The best order of 4 unequal ions in a linear harmonic trap

4 classical particles move on the x axis: 2 of kind A (charge q = 2, trap energy 0.5x²), 1 of kind B (charge q = 4, trap energy 0.5x²) and 1 of kind C (charge q = 9, trap energy 0.5x²). A pair at distance r adds qq′/r. Find the order in the ground state, and enclose its energy E₀.

Bounds, including the cost of other orders, are rounded outwards (lower ones down, upper ones up) after allowing for numerical error, which can move even a round value, and the closest rival's energy is rounded down and its slack up. Percentages come from the printed bounds.

Clusters first. Write each trap energy as kx²/2. The k total 4, so Lagrange's identity bounds the trap energy below by Σ_pairs kk′r²/8, and each pair can be minimized alone.
pair | number | energy | best r | minimum
AA | 1 | (1/8)r² + 4/r | 2.52 | 2.3811
AB | 2 | (1/8)r² + 8/r | 3.175 | 3.7798
AC | 2 | (1/8)r² + 18/r | 4.16 | 6.4901
BC | 1 | (1/8)r² + 36/r | 5.241 | 10.3024
So E₀ ≥ 33.22. The sum of a triple's three such pair energies has the minimum (certified as below) AAB 10.775 (×1), AAC 16.202 (×1), BAC 21.148 (×2). Each pair lies in 2 triples, and dividing the total by 2 gives E₀ ≥ 34.63.

In a fixed order each pair energy is convex in x′ − x, so it lies above its tangent at trial positions, a constant force qq′/r². The particles then decouple. With G the net force on one from the others, minimizing kx²/2 − Gx gives E ≥ E_trial − Σ (kx − G)²/(2k) for that whole order. Take BAAC at −3.1, −1, 0.5, 3.6. For each later particle, a row gives the distance, the pair energy and the force on that particle.
B₁ | 2.1, 3.81, 1.8141 | 3.6, 2.222, 0.6173 | 6.7, 5.373, 0.802
A₂ | 1.5, 2.667, 1.7778 | 4.6, 3.913, 0.8507
A₃ | 3.1, 5.806, 1.873
particle | G | kx | slack
B₁ | −3.2334 | −3.1 | 0.00890
A₂ | −0.8144 | −1 | 0.0172
A₃ | 0.5221 | 0.5 | 0.000244
C₄ | 3.5257 | 3.6 | 0.00276
The rows' pair energies sum to 11.405 + 6.58 + 5.806, and the trap adds 11.910. The minimum for BAAC is therefore in [35.671, 35.702].

trial for BAAC | lower | upper | gap/E₀
equal spacing 2.2 from −3.3, matched to the equilibrium | 27.7 | 37.2 | 27%
equilibrium rounded to 0.1 | 35.671 | 35.702 | 0.087%
equilibrium rounded to 0.01 | 35.69553 | 35.69573 | 0.00056%
equilibrium rounded to 0.001 | 35.6956824 | 35.6956841 | 4.8×10⁻⁶%
Measured from the final upper bound, the cluster bounds leave 6.9% and 3.0%.

The closest rival, ABAC, taken at −3.1, −1.3, 0.6, 3.7, has the unbalanced forces −0.051, 0.113, 0.035, 0.002, so it can't go below its energy less its slack, 38.064 − 0.009 = 38.055. Certifying all 6 orders (up to reflection) at their equilibria, in interval arithmetic, took 0.01 s.
rank | order | spacings | E, at least
1 | BAAC | 2.16, 1.48, 3.07 | 35.6956835
2 | ABAC | 1.82, 1.90, 3.09 | 38.06
3 | AABC | 1.50, 1.78, 3.53 | 38.73
4 | ACAB | 2.36, 2.52, 2.18 | 42.10
5 | AACB | 1.50, 2.40, 3.19 | 42.99
6 | ABCA | 1.77, 3.03, 2.32 | 44.97
The first equilibrium's energy is at most 35.6956836. So 35.6956835 ≤ E₀ ≤ 35.6956836, and the ground state is BAAC. Any inequivalent order costs at least 2.3 more, about 6.4% of E₀.